Γ₈⊗t₂ Jahn–Teller model: which of two sectors lies lower

An electronic quartet is coupled to three degenerate vibrations aᵢ through Hermitian 4×4 matrices with ΓᵢΓₖ + ΓₖΓᵢ = 2δᵢₖ. Their number of quanta, N = Σaᵢ†aᵢ, has no cut-off, and in units of one quantum
H = N + 0.6ΣᵢΓᵢ(aᵢ + aᵢ†).
E₁ is the lowest energy among the states that H connects to a state with no quanta, and E₂ the same for a state of one quantum that ΣΓᵢaᵢ annihilates. Enclose E₂ − E₁.

Bounds are rounded outwards (lower ones down, upper ones up), and pivots are rounded down. Gaps come from the printed numbers.

First sector. With A = ΣΓᵢaᵢ, anticommutation gives AA† + A†A = 2N + 3. So repeated A† generates a chain from N = 0, along which A†A takes the values 0, 3, 2, 5, 4, …. In this chain d(n) = ⟨n|H|n⟩ and β(n) = ⟨n−1|H|n⟩², counting sites from 0.
d(2j) = 2j, β(2j) = 0.36(2j).
d(2j+1) = 2j + 1, β(2j+1) = 0.36(2j+3).
Thus d = 0, 1, 2, 3, 4, 5, 6, 7, … and β = 0, 1.08, 0.72, 1.8, 1.44, 2.52, 2.16, 3.24, ….

Second sector. The other chain is built likewise from N = 1, along which A†A takes the values 0, 5, 2, 7, 4, ….
d(2j) = 2j + 1, β(2j) = 0.36(2j).
d(2j+1) = 2j + 2, β(2j+1) = 0.36(2j+5).
Thus d = 1, 2, 3, 4, 5, 6, 7, 8, … and β = 0, 1.8, 0.72, 2.52, 1.44, 3.24, 2.16, 3.96, ….

In the first sector, ψ = (20, −14, 5, −2) has Σψ² = 625 and Σdψ² = 196 + 50 + 12 = 258, and the links subtract 2(280√1.08 + 70√0.72 + 10√1.8) ≥ 727.59, so ⟨H⟩ ≤ (258 − 727.59)/625 ≤ −0.751. For any weight q > 0, a link can lower the energy by at most qψ(n)² + (β/q)ψ(n−1)², by a completed square. So H ≥ diag R, with R(n) = d(n) − q(n) − β(n+1)/q(n+1) and q(0) = 0. In the second sector, q(2j) = 0.9(2j) and q(2j+1) = 0.5(2j+5) give
R(2j) = 2j + 1 − 0.9(2j) − 0.72 = 0.2j + 0.28,
R(2j+1) = 2j + 2 − 0.5(2j+5) − 0.4 = j − 0.9.
Beyond site 3, R(n) ≥ R(4) = 0.68 ≥ x = −0.04, so there the pivots of H − x, eliminated inwards by p(n) = d(n) − x − β(n+1)/p(n+1), are at least q(n). From q(4) = 3.6, rounding down:
p(3): 4.04 − 1.44/3.6 → 3.64
p(2): 3.04 − 2.52/3.64 → 2.347
p(1): 2.04 − 0.72/2.347 → 1.733
p(0): 1.04 − 1.8/1.733 → 0.001
All are positive, so E₂ ≥ −0.04 > −0.751 ≥ E₁.

Conversely, for E₂, ψ = (20, −15, 5, −2) has Σψ² = 654 and Σdψ² = 400 + 450 + 75 + 16 = 941, and the links subtract 2(300√1.8 + 75√0.72 + 10√2.52) ≥ 964.01, so ⟨H⟩ ≤ (941 − 964.01)/654 ≤ −0.035. For E₁, q(2j) = 0.625(2j) and q(2j+1) = 0.625(2j+3) give
R(2j) = 2j − 0.625(2j) − 0.576 = 0.75j − 0.576,
R(2j+1) = 2j + 1 − 0.625(2j+3) − 0.576 = 0.75j − 1.451.
Beyond site 3, R(n) ≥ R(5) = 0.049 ≥ x = −0.758, and from q(4) = 2.5:
p(3): 3.758 − 1.44/2.5 → 3.182
p(2): 2.758 − 1.8/3.182 → 2.192
p(1): 1.758 − 0.72/2.192 → 1.429
p(0): 0.758 − 1.08/1.429 → 0.002
Hence 0.711 ≤ E₂ − E₁ ≤ −0.035 + 0.758 = 0.723.

With more digits, and the two gaps' sum relative to the splitting of about 0.716:
last site kept | E₁ | E₂ | both gaps/splitting | decided | time
1 | [−0.85, −0.65] | [−0.08, 0.07] | 0.49 | yes | 4 ms
2 | [−0.757, −0.734] | [−0.041, −0.014] | 0.070 | yes | 6 ms
3 | [−0.7565, −0.7523] | [−0.0391, −0.0360] | 0.010 | yes | 6 ms
4 | [−0.75459, −0.75428] | [−0.03853, −0.03812] | 0.0010 | yes | 6 ms
5 | [−0.754536, −0.754507] | [−0.038433, −0.038410] | 7.3e-5 | yes | 6 ms
So 0.716074 ≤ E₂ − E₁ ≤ 0.716126 from the last row, against 1 without the coupling. The last row's upper states have ⟨N⟩ ≈ 0.445, against ⟨N⟩ ≈ 1.47 (uncertified).

With the couplings scaled by λ:
λ | E₂ − E₁
0.25 | [0.960, 0.961]
0.5 | [0.880, 0.881]
0.75 | [0.796, 0.797]
1 | [0.716, 0.717]
1.25 | [0.640, 0.641]
1.5 | [0.569, 0.570]
2 | [0.441, 0.442]